A ground-state mean from energy bounds: an Ising–XXZ model on an open chain of four sites

Each site has a spin ½ with Pauli matrices X, Y, Z, and a string is a product of these. Enclose ⟨O⟩ in any ground state, for
  (a) H = −Z₁Z₂ + Z₂Z₃ + Z₃Z₄ + 2X₂X₃ + 2Y₂Y₃
    O = −Y₂Y₃
  (b) H = 2Z₁Z₂ + Z₂Z₃ + 2Z₃Z₄ + 2X₁X₂ + 2Y₁Y₂ + 2X₃X₄ + 2Y₃Y₄
    O = −Y₁Y₂ − Y₃Y₄
  (c) H = 2Z₁Z₂ + Z₂Z₃ + 2Z₃Z₄ + 2X₃X₄ + 2Y₃Y₄ + 2X₁X₂ + 2Y₁Y₂
    O = −X₃X₄
  (d) H = Z₁Z₂ + Z₂Z₃ + Z₃Z₄ + 2X₂X₃ + 2Y₂Y₃
    O = −X₂X₃

Bounds are rounded outwards (lower ones down, upper ones up). Percentages come from the rounded numbers as printed.

(a) For an upper bound, take these blocks side by side (unnormalized, with Z = 1 on ↑):
  5|↑↑↓⟩ − 3|↑↓↑⟩ on sites 1, 2 and 3, with ⟨Z₃⟩ = −8/17, ⟨Z₁Z₂⟩ = 8/17, ⟨X₂X₃⟩ = ⟨Y₂Y₃⟩ = −15/17, ⟨Z₂Z₃⟩ = −1
  |↑⟩ on site 4, with ⟨Z₄⟩ = 1
A term's mean is the product of its parts' means in the blocks. This gives ⟨H⟩ = −8/17 − 1 − 8/17 + 2·(−15/17) + 2·(−15/17) = −93/17 ≤ −5.4705.

If K = H + λO has ⟨K⟩ ≥ L in every state, then in a ground state λ⟨O⟩ is at least L minus the trial energy.

For λ = 1/2, K = −Z₁Z₂ + Z₂Z₃ + Z₃Z₄ + 2X₂X₃ + (3/2)Y₂Y₃. On any set of mutually anticommuting strings P, Σ⟨P⟩² ≤ 1, because the operator Σ⟨P⟩P has the mean Σ⟨P⟩² and squares to that same number. These inequalities can be added with weights. The weighted sets
  6 × {Z₁Z₂, X₂X₃}
  3 × {Z₂Z₃}
  1 × {Z₃Z₄, X₂X₃}
  5 × {Z₃Z₄, Y₂Y₃}
add up to 6⟨Z₁Z₂⟩² + 3⟨Z₂Z₃⟩² + 6⟨Z₃Z₄⟩² + 7⟨X₂X₃⟩² + 5⟨Y₂Y₃⟩² ≤ 15. By Cauchy–Schwarz, with each squared coupling divided by its coefficient in that sum,
  ⟨K⟩² ≤ 15·(1/6 + 1/3 + 1/6 + 4/7 + (9/4)/5) = 709/28,
so ⟨O⟩ ≥ (−√(709/28) + 93/17)/(1/2) ≥ 0.877.

For λ = −1/2, K = −Z₁Z₂ + Z₂Z₃ + Z₃Z₄ + 2X₂X₃ + (5/2)Y₂Y₃. The weighted sets
  6 × {Z₁Z₂, X₂X₃}
  3 × {Z₂Z₃}
  1 × {Z₁Z₂, Y₂Y₃}
  7 × {Z₃Z₄, Y₂Y₃}
add up to 7⟨Z₁Z₂⟩² + 3⟨Z₂Z₃⟩² + 7⟨Z₃Z₄⟩² + 6⟨X₂X₃⟩² + 8⟨Y₂Y₃⟩² ≤ 17. By Cauchy–Schwarz,
  ⟨K⟩² ≤ 17·(1/7 + 1/3 + 1/7 + 4/6 + (25/4)/8) = 7871/224,
so ⟨O⟩ ≤ (√(7871/224) − 93/17)/(1/2) ≤ 0.915.

Hence 0.877 ≤ ⟨O⟩ ≤ 0.915, which is 1.9% of [−1, 1]. Numerically (uncertified) ⟨O⟩ ≈ 0.894.

(b) For an upper bound, take the state with Z₁Z₂ = Y₁Y₂ = X₃X₄ = Y₃Y₄ = −1. Only products of the fixed strings have nonzero means, so ⟨Z₂Z₃⟩ = 0, ⟨Z₃Z₄⟩ = ⟨X₁X₂⟩ = −1. This gives ⟨H⟩ = 2·(−1) + 2·(−1) + 2·(−1) + 2·(−1) + 2·(−1) + 2·(−1) = −12.

For λ = 2, K = 2Z₁Z₂ + Z₂Z₃ + 2Z₃Z₄ + 2X₁X₂ + 2X₃X₄. The weighted sets
  1 × {Z₁Z₂}
  1 × {Z₂Z₃, X₁X₂}
  1 × {Z₂Z₃, X₃X₄}
  1 × {Z₃Z₄}
add up to ⟨Z₁Z₂⟩² + 2⟨Z₂Z₃⟩² + ⟨Z₃Z₄⟩² + ⟨X₁X₂⟩² + ⟨X₃X₄⟩² ≤ 4. By Cauchy–Schwarz,
  ⟨K⟩² ≤ 4·(4 + 1/2 + 4 + 4 + 4) = 66,
so ⟨O⟩ ≥ (−√66 + 12)/2 ≥ 1.937.

From above we keep the trivial ⟨O⟩ ≤ 2.

Hence 1.937 ≤ ⟨O⟩ ≤ 2.000, which is 1.6% of [−2, 2]. Numerically ⟨O⟩ ≈ 1.985.

(c) For an upper bound, take the state with X₁X₂ = Z₁Z₂ = X₃X₄ = Y₃Y₄ = −1. Then ⟨Z₂Z₃⟩ = 0, ⟨Z₃Z₄⟩ = ⟨Y₁Y₂⟩ = −1. This gives ⟨H⟩ = 2·(−1) + 2·(−1) + 2·(−1) + 2·(−1) + 2·(−1) + 2·(−1) = −12.

For λ = 2, K = 2Z₁Z₂ + Z₂Z₃ + 2Z₃Z₄ + 2Y₃Y₄ + 2X₁X₂ + 2Y₁Y₂. The weighted sets
  1 × {Z₁Z₂}
  1 × {Z₂Z₃, X₁X₂}
  1 × {Z₂Z₃, Y₁Y₂}
  1 × {Z₃Z₄}
  1 × {Z₂Z₃, Y₃Y₄}
add up to ⟨Z₁Z₂⟩² + 3⟨Z₂Z₃⟩² + ⟨Z₃Z₄⟩² + ⟨Y₃Y₄⟩² + ⟨X₁X₂⟩² + ⟨Y₁Y₂⟩² ≤ 5. By Cauchy–Schwarz,
  ⟨K⟩² ≤ 5·(4 + 1/3 + 4 + 4 + 4 + 4) = 305/3,
so ⟨O⟩ ≥ (−√(305/3) + 12)/2 ≥ 0.958.

From above we keep the trivial ⟨O⟩ ≤ 1.

Hence 0.958 ≤ ⟨O⟩ ≤ 1.000, which is 2.1% of [−1, 1]. Numerically ⟨O⟩ ≈ 0.992.

(d) For an upper bound, take these blocks side by side:
  5|↓↑↓⟩ − 3|↓↓↑⟩ on sites 1, 2 and 3, with ⟨Z₃⟩ = ⟨Z₁Z₂⟩ = −8/17, ⟨X₂X₃⟩ = ⟨Y₂Y₃⟩ = −15/17, ⟨Z₂Z₃⟩ = −1
  |↑⟩ on site 4, with ⟨Z₄⟩ = 1
This gives ⟨H⟩ = −8/17 − 1 − 8/17 + 2·(−15/17) + 2·(−15/17) = −93/17 ≤ −5.4705.

For λ = 1/2, K = Z₁Z₂ + Z₂Z₃ + Z₃Z₄ + (3/2)X₂X₃ + 2Y₂Y₃. The weighted sets
  5 × {Z₁Z₂, X₂X₃}
  3 × {Z₂Z₃}
  1 × {Z₁Z₂, Y₂Y₃}
  6 × {Z₃Z₄, Y₂Y₃}
add up to 6⟨Z₁Z₂⟩² + 3⟨Z₂Z₃⟩² + 6⟨Z₃Z₄⟩² + 5⟨X₂X₃⟩² + 7⟨Y₂Y₃⟩² ≤ 15. By Cauchy–Schwarz,
  ⟨K⟩² ≤ 15·(1/6 + 1/3 + 1/6 + (9/4)/5 + 4/7) = 709/28,
so ⟨O⟩ ≥ (−√(709/28) + 93/17)/(1/2) ≥ 0.877.

For λ = −1/2, K = Z₁Z₂ + Z₂Z₃ + Z₃Z₄ + (5/2)X₂X₃ + 2Y₂Y₃. The weighted sets
  7 × {Z₁Z₂, X₂X₃}
  3 × {Z₂Z₃}
  1 × {Z₃Z₄, X₂X₃}
  6 × {Z₃Z₄, Y₂Y₃}
add up to 7⟨Z₁Z₂⟩² + 3⟨Z₂Z₃⟩² + 7⟨Z₃Z₄⟩² + 8⟨X₂X₃⟩² + 6⟨Y₂Y₃⟩² ≤ 17. By Cauchy–Schwarz,
  ⟨K⟩² ≤ 17·(1/7 + 1/3 + 1/7 + (25/4)/8 + 4/6) = 7871/224,
so ⟨O⟩ ≤ (√(7871/224) − 93/17)/(1/2) ≤ 0.915.

Hence 0.877 ≤ ⟨O⟩ ≤ 0.915, which is 1.9% of [−1, 1]. Numerically ⟨O⟩ ≈ 0.894.